Sturmian bounds for H₇⁶⁺ as a piece of the simple cubic lattice

Nuclei 1–7, each of charge 1, are fixed at (0,0,0), (0,1,0), (1,0,0), (1,1,0), (1,1,1), (1,2,1) and (2,1,1), in units of 1.5. An electron in ℝ³, at distances r₁, …, r₇ from them, has H = −½Δ − 1/r₁ − … − 1/r₇ in atomic units. We enclose its ground energy E.

Bounds are rounded outwards (lower ones down, upper ones up), and the ratios Mv/v up for E's lower bound and down for its upper one. Gaps and percentages of −E come from the printed bounds.

The point group Cs makes the sites within {2,3} and {6,7} equivalent. The table gives the distances Rᵢⱼ, the potential of the other charges Zⱼ, and ⟨H⟩ (rounded up) in each nucleus's own 1s orbital. Distances, overlaps and matrices are shown rounded, but used unrounded.
site | to 1 | to 2 | to 3 | to 4 | to 5 | to 6 | to 7 | Σ Zⱼ/Rᵢⱼ | 1s energy
1 | 0 | 1.5 | 1.5 | 2.12 | 2.60 | 3.67 | 3.67 | 2.73 | −3.03
2 | 1.5 | 0 | 2.12 | 1.5 | 2.12 | 2.60 | 3.35 | 2.96 | −3.24
4 | 2.12 | 1.5 | 1.5 | 0 | 1.5 | 2.12 | 2.12 | 3.41 | −3.60
5 | 2.60 | 2.12 | 2.12 | 1.5 | 0 | 1.5 | 1.5 | 3.33 | −3.52
6 | 3.67 | 2.60 | 3.35 | 2.12 | 1.5 | 0 | 2.12 | 2.56 | −2.92
Site 4 gives E ≤ −3.60, and merging all 7 units of charge gives E ≥ −24.5.

In the inner product of −½Δ + k²/2, k/rᵢ = Σₙ Pᵢₙ/n, where Pᵢₙ projects on the n² Sturmians of shell n about site i (hydrogen orbitals, all with exponent k). So H ≥ −k²/2 exactly when K = Σ ZᵢPᵢₙ/n is at most k (Birman–Schwinger). Past shell N, replacing 1/n by 1/(N+1) raises K and gives a lower bound on E, while replacing it by 0 gives an upper bound. As Σₙ Pᵢₙ = 1, either leaves a finite matrix.

For N = 1, K ≤ 3.5 + ½Σ ZᵢPᵢ₁, and that sum's nonzero eigenvalues are those of Mᵢⱼ = S(Rᵢⱼ)Zⱼ, with the overlap S(R) = (1+kR)e^(−kR). For a positive v, the top one lies between the least and greatest (Mv)ᵢ/vᵢ (Collatz–Wielandt). At k = 4.1, S(1.5) = 0.015, S(2.12) = 0.0016 and the rest are under 0.0005. Here are M, with its columns summed over equivalent sites, and a v:
M | 1 | 2,3 | 4 | 5 | 6,7 | v | Mv/v
1 | 1 | 0.031 | 0.002 | <0.001 | <0.001 | 1 | 1.033
2 | 0.015 | 1.002 | 0.015 | 0.002 | <0.001 | 1 | 1.035
4 | 0.002 | 0.031 | 1 | 0.015 | 0.003 | 1 | 1.051
5 | <0.001 | 0.003 | 0.015 | 1 | 0.031 | 1 | 1.050
6 | <0.001 | <0.001 | 0.002 | 0.015 | 1.002 | 1 | 1.019
So K ≤ 3.5 + 1.051/2 ≤ 4.1, and E ≥ −8.405.
For the upper bound, K ≥ Σ ZᵢPᵢ₁. At k = 1.78, S(1.5) = 0.254, S(2.12) = 0.109, S(2.60) = 0.055, S(3.35) = 0.018 and S(3.67) = 0.011. Here are M, with its columns summed over equivalent sites, and a v:
M | 1 | 2,3 | 4 | 5 | 6,7 | v | Mv/v
1 | 1 | 0.508 | 0.109 | 0.055 | 0.022 | 5 | 1.879
2 | 0.254 | 1.109 | 0.254 | 0.109 | 0.073 | 6 | 1.836
4 | 0.109 | 0.508 | 1 | 0.254 | 0.219 | 8 | 1.781
5 | 0.055 | 0.219 | 0.254 | 1 | 0.508 | 7 | 1.807
6 | 0.011 | 0.073 | 0.109 | 0.254 | 1.109 | 4 | 1.896
So K reaches 1.781 ≥ 1.78, and E ≤ −1.5842.

More shells, with k tuned, give these bounds in interval arithmetic. Only functions invariant under Cs are needed, as the ground state is positive.
N | functions | tail 7/(N+1) | lower | upper | gap/(−E) | time
1 | 5 | 7/2 | −8.09 | −1.62 | 158% | 40 ms
2 | 22 | 7/3 | −4.96 | −2.58 | 58% | 40 ms
3 | 58 | 7/4 | −4.28 | −3.36 | 23% | 30 ms
4 | 120 | 7/5 | −4.15 | −3.83 | 7.8% | 50 ms
6 | 350 | 1 | −4.102 | −4.061 | 1.0% | 0.2 s
8 | 768 | 7/9 | −4.094 | −4.078 | 0.39% | 0.8 s
11 | 1870 | 7/12 | −4.0905 | −4.0844 | 0.15% | 6.1 s
From N = 6 to 11 the gap falls like N^−3.1. The upper bound passes site 4's −3.60 by N = 4. An uncertified Ritz calculation in 337 Gaussians gives −4.0882.

A cut only misprices the weight beyond it. Here, uncertified, are the N = 11 trial state's weights ⟨Pᵢₙ⟩ in percent, the Gaussians' ⟨1/rᵢ⟩ = −∂E/∂Zᵢ, and the same derivative of the N = 2 lower bound.
site | n=1 | 2 | 3 | 4 | 5 | 6 | n>6 | ⟨1/rᵢ⟩ | at N=2
1 | 4.3 | 14.0 | 28.0 | 29.2 | 15.8 | 5.2 | 3.5 | 0.559 | 1.09
2 | 10.0 | 24.4 | 34.6 | 22.6 | 5.6 | 1.1 | 1.7 | 0.706 | 1.17
4 | 31.7 | 39.7 | 22.0 | 4.7 | 1.0 | 0.3 | 0.6 | 1.04 | 1.46
5 | 21.5 | 32.4 | 28.6 | 13.6 | 2.3 | 0.5 | 1.1 | 0.886 | 1.27
6 | 2.8 | 11.0 | 26.6 | 31.8 | 18.1 | 5.9 | 3.8 | 0.520 | 0.954
So ⟨−½Δ⟩ ≈ −4.088 + 0.559 + 2×0.706 + 1.04 + 0.886 + 2×0.520 ≈ 0.85. Cutting only some sites from 8 shells to 2 drops the lower bound from −4.094 to −4.424 for {6,7} (8.1% of −E), −4.250 for {2,3} (3.8%), −4.224 for {1} (3.2%), −4.133 for {5} (0.95%) and −4.110 for {4} (0.39%).

Taking one nucleus away, with the others fixed, releases its repulsion less the rise in E:
removed | N | new E | repulsion lost | net energy released
1 | 12 | [−3.5974, −3.5935] | [2.7339, 2.7340] | [2.236, 2.247]
2 | 7 | [−3.491, −3.470] | [2.9591, 2.9592] | [2.338, 2.366]
4 | 9 | [−3.234, −3.222] | [3.4142, 3.4143] | [2.545, 2.564]
5 | 9 | [−3.383, −3.371] | [3.3277, 3.3278] | [2.608, 2.627]
6 | 7 | [−3.626, −3.606] | [2.5646, 2.5647] | [2.080, 2.107]
Losing nucleus 5 provably releases most among these.